Sturmian bounds for H₆⁵⁺ as a piece of the face-centred cubic lattice

Nuclei 1–6, each of charge 1, are fixed at (0,1,1), (1,0,1), (2,0,0), (2,1,1), (3,0,1) and (4,1,1), in units of 2.5/√2. An electron in ℝ³, at distances r₁, …, r₆ from them, has H = −½Δ − 1/r₁ − … − 1/r₆ in atomic units. We enclose its ground energy E.

Bounds are rounded outwards (lower ones down, upper ones up), and the ratios Mv/v up for E's lower bound and down for its upper one. Gaps and percentages of −E come from the printed bounds.

The point group Cs makes the sites within {1,6} and {2,5} equivalent. The table gives the distances Rᵢⱼ, the potential of the other charges Zⱼ, and ⟨H⟩ (rounded up) in each nucleus's own 1s orbital. Distances, overlaps and matrices are shown rounded, but used unrounded.
site | to 1 | to 2 | to 3 | to 4 | to 5 | to 6 | Σ Zⱼ/Rᵢⱼ | 1s energy
1 | 0 | 2.5 | 4.33 | 3.54 | 5.59 | 7.07 | 1.23 | −1.72
2 | 2.5 | 0 | 2.5 | 2.5 | 3.54 | 5.59 | 1.66 | −2.13
3 | 4.33 | 2.5 | 0 | 2.5 | 2.5 | 4.33 | 1.66 | −2.13
4 | 3.54 | 2.5 | 2.5 | 0 | 2.5 | 3.54 | 1.77 | −2.23
Site 4 gives E ≤ −2.23, and merging all 6 units of charge gives E ≥ −18.

In the inner product of −½Δ + k²/2, k/rᵢ = Σₙ Pᵢₙ/n, where Pᵢₙ projects on the n² Sturmians of shell n about site i (hydrogen orbitals, all with exponent k). So H ≥ −k²/2 exactly when K = Σ ZᵢPᵢₙ/n is at most k (Birman–Schwinger). Past shell N, replacing 1/n by 1/(N+1) raises K and gives a lower bound on E, while replacing it by 0 gives an upper bound. As Σₙ Pᵢₙ = 1, either leaves a finite matrix.

For N = 1, K ≤ 3 + ½Σ ZᵢPᵢ₁, and that sum's nonzero eigenvalues are those of Mᵢⱼ = S(Rᵢⱼ)Zⱼ, with the overlap S(R) = (1+kR)e^(−kR). For a positive v, the top one lies between the least and greatest (Mv)ᵢ/vᵢ (Collatz–Wielandt). At k = 3.55, S(2.5) = 0.0014 and the rest are under 0.0005. With v = 1 the greatest ratio is 1.005. So K ≤ 3 + 1.005/2 ≤ 3.55, and E ≥ −6.30125.
For the upper bound, K ≥ Σ ZᵢPᵢ₁. At k = 1.4, S(2.5) = 0.136, S(3.54) = 0.042, S(4.33) = 0.016, S(5.59) = 0.0035 and S(7.07) = 0.00055. Here are M, with its columns summed over equivalent sites, and a v:
M | 1,6 | 2,5 | 3 | 4 | v | Mv/v
1 | 1.001 | 0.139 | 0.016 | 0.042 | 7 | 1.410
2 | 0.139 | 1.042 | 0.136 | 0.136 | 14 | 1.412
3 | 0.033 | 0.272 | 1 | 0.136 | 15 | 1.413
4 | 0.084 | 0.272 | 0.136 | 1 | 16 | 1.402
So K reaches 1.402 ≥ 1.4, and E ≤ −0.98.

More shells, with k tuned, give these bounds in interval arithmetic. Only functions invariant under Cs are needed, as the ground state is positive.
N | functions | tail 6/(N+1) | lower | upper | gap/(−E) | time
1 | 4 | 3 | −6.14 | −0.98 | 210% | 30 ms
2 | 18 | 2 | −3.62 | −1.44 | 89% | 30 ms
3 | 48 | 3/2 | −2.81 | −1.87 | 38% | 20 ms
4 | 100 | 6/5 | −2.59 | −2.14 | 18% | 40 ms
6 | 294 | 6/7 | −2.488 | −2.397 | 3.7% | 0.1 s
8 | 648 | 2/3 | −2.474 | −2.446 | 1.1% | 0.4 s
11 | 1584 | 1/2 | −2.468 | −2.457 | 0.45% | 2.4 s
From N = 6 to 11 the gap falls like N^−3.5. The upper bound passes site 4's −2.23 by N = 6. An uncertified Ritz calculation in 294 Gaussians gives −2.464.

A cut only misprices the weight beyond it. Here, uncertified, are the N = 11 trial state's weights ⟨Pᵢₙ⟩ in percent, the Gaussians' ⟨1/rᵢ⟩ = −∂E/∂Zᵢ, and the same derivative of the N = 2 lower bound.
site | n=1 | 2 | 3 | 4 | 5 | 6 | 7 | n>7 | ⟨1/rᵢ⟩ | at N=2
1 | 0.4 | 2.0 | 8.2 | 20.3 | 28.1 | 22.0 | 10.3 | 8.7 | 0.278 | 0.896
2 | 11.7 | 19.6 | 28.8 | 25.6 | 9.2 | 1.8 | 1.0 | 2.3 | 0.538 | 1.20
3 | 16.7 | 26.3 | 31.4 | 18.6 | 3.5 | 1.2 | 0.7 | 1.6 | 0.620 | 1.32
4 | 26.4 | 30.8 | 26.4 | 11.9 | 1.9 | 1.0 | 0.4 | 1.2 | 0.728 | 1.34
So ⟨−½Δ⟩ ≈ −2.464 + 2×0.278 + 2×0.538 + 0.620 + 0.728 ≈ 0.52. Cutting only some sites from 8 shells to 2 drops the lower bound from −2.474 to −2.909 for {1,6} (18% of −E), −2.638 for {2,5} (6.7%), −2.526 for {3} (2.1%) and −2.511 for {4} (1.5%).

Changing the charge of {3}, at N = 8:
charge | E
0.25 | [−2.094, −2.066]
0.5 | [−2.208, −2.181]
0.75 | [−2.332, −2.306]
1 | [−2.474, −2.446]
1.25 | [−2.658, −2.617]
1.5 | [−2.932, −2.841]
E is concave in it, with slope −⟨1/r₃⟩. So the chords from 1 to 0.5 and 1.25 prove 0.47 ≤ ⟨1/r₃⟩ ≤ 0.848.